Spectral gap of a quantum graph with eleven vertices and 19 wires

The wires are AD, AF, AH, BC, BD, CE, CJ, DJ, EH, EI, FG, FI, GI, GK of length 1; AB, DH, EF, EJ, HJ of length 2. The Hamiltonian is −d²/dx², with ψ continuous and outgoing slopes that add up to zero at each vertex, so λ₁ = 0. Bound the gap λ₂. Does deleting a wire raise it or lower it?

Bounds are rounded outwards (lower ones down, upper ones up). Percentages and ratios come from the printed bounds.

Cutting GK disconnects the graph, so rearrangement compares it only with an interval of the same length 24 (Nicaise): λ₂ ≥ π²/576 ≥ 0.0171.

From above, take ψ linear on each wire, with A = −1, B = −4, C = −3, D = −4, E = 1, F = 6, G = 10, H = −3, I = 7, J = −4, K = 12.

wire | ℓ | ∫ψ′² | ∫ψ | ∫ψ²
AB | 2 | 9/2 | −5 | 14
AD | 1 | 9 | −5/2 | 7
AF | 1 | 49 | 5/2 | 31/3
AH | 1 | 4 | −2 | 13/3
BC | 1 | 1 | −7/2 | 37/3
BD | 1 | 0 | −4 | 16
CE | 1 | 16 | −1 | 7/3
CJ | 1 | 1 | −7/2 | 37/3
DH | 2 | 1/2 | −7 | 74/3
DJ | 1 | 0 | −4 | 16
EF | 2 | 25/2 | 7 | 86/3
EH | 1 | 16 | −1 | 7/3
EI | 1 | 36 | 4 | 19
EJ | 2 | 25/2 | −3 | 26/3
FG | 1 | 16 | 8 | 196/3
FI | 1 | 1 | 13/2 | 127/3
GI | 1 | 9 | 17/2 | 73
GK | 1 | 4 | 11 | 364/3
HJ | 2 | 1/2 | −7 | 74/3
all | 24 | 385/2 | 4 | 1514/3

With its mean removed, λ₂ ≤ (385/2)/(1514/3 − 4²/24) = 55/144 ≤ 0.3820.

On all such functions, ∫ψ′² − 0.36∫ψ² has the diagonal (2.9, 2.02, 2.64, 2.9, 3.16, 2.9, 2.64, 2.28, 2.64, 2.28, 0.88) and the off-diagonals −1.06 for ℓ = 1 and −0.62 for ℓ = 2. Of its pivots 2.90, 1.89, 2.04, 1.38, 2.51, 1.94, 2.06, −1.38, 3.52, 3.65, 0.062, one is negative, so these functions' gap exceeds 0.36. The rest of a general ψ vanishes at the vertices, adds its energy without a cross term, and costs at least π²/4. By Cauchy–Schwarz, 1/λ₂ ≤ 1/0.36 + 4/π², so λ₂ ≥ 0.3141. Dividing the wires into equal elements, the same two arguments give:

length | nodes | lower | upper | width/upper | time
1 | 16 | 0.358 | 0.373 | 4.0% | 1 ms
1/2 | 40 | 0.3606 | 0.3641 | 0.96% | 2 ms
1/4 | 88 | 0.36113 | 0.36197 | 0.23% | 5 ms
1/8 | 184 | 0.36124 | 0.36146 | 0.061% | 20 ms

On a wire of length ℓ, a solution of energy k² is fixed by its end values, which allows an exact count. The number of levels below k² is Σ⌊kℓ/π⌋ plus the number of negative Gaussian pivots of the vertex matrix with diagonal Σ cot kℓ and off-diagonals −1/sin kℓ.

Here every kℓ is below π, so only the pivots count.

k | pivots, A to K | count
0.60107 | 4.76, 3.06, 3.35, 2.10, 4.01, 2.97, 3.32, −3.99, 4.51, 5.53, 5.4×10⁻⁶ | 1
0.60108 | 4.76, 3.06, 3.35, 2.10, 4.01, 2.97, 3.32, −3.99, 4.51, 5.53, −7.0×10⁻⁵ | 2

The count alone gives 0.361285 ≤ λ₂ ≤ 0.361298, and its lower bound is 21 times the first one.

Deleting a wire removes both a connection and some length. The same count is repeated for each wire that lies on a loop.

deleted | trial ψ at its vertices | new λ₂ ≥ | new λ₂ ≤ | change of midpoint
AF | −1, 6 | 0.20428 | 0.20429 | −43%
EI | 1, 7 | 0.24532 | 0.24533 | −32%
EF | 1, 6 | 0.34710 | 0.34711 | −3.9%
EJ | 1, −4 | 0.34061 | 0.34062 | −5.7%
CE | −3, 1 | 0.30533 | 0.30534 | −15%
EH | 1, −3 | 0.31360 | 0.31361 | −13%
FG | 6, 10 | 0.32267 | 0.32268 | −11%
AB | −1, −4 | 0.36211 | 0.36212 | +0.23%
AD | −1, −4 | 0.33487 | 0.33488 | −7.3%
GI | 10, 7 | 0.35225 | 0.35226 | −2.5%
AH | −1, −3 | 0.35498 | 0.35499 | −1.7%
BC | −4, −3 | 0.36005 | 0.36006 | −0.34%
CJ | −3, −4 | 0.36457 | 0.36458 | +0.91%
DH | −4, −3 | 0.37608 | 0.37609 | +4.1%
FI | 6, 7 | 0.38773 | 0.38774 | +7.3%
HJ | −3, −4 | 0.37587 | 0.37588 | +4.0%
BD | −4, −4 | 0.37321 | 0.37322 | +3.3%
DJ | −4, −4 | 0.37260 | 0.37261 | +3.1%

Among these, the largest rise is 7.3%, for FI, and the largest fall is 43%, for AF.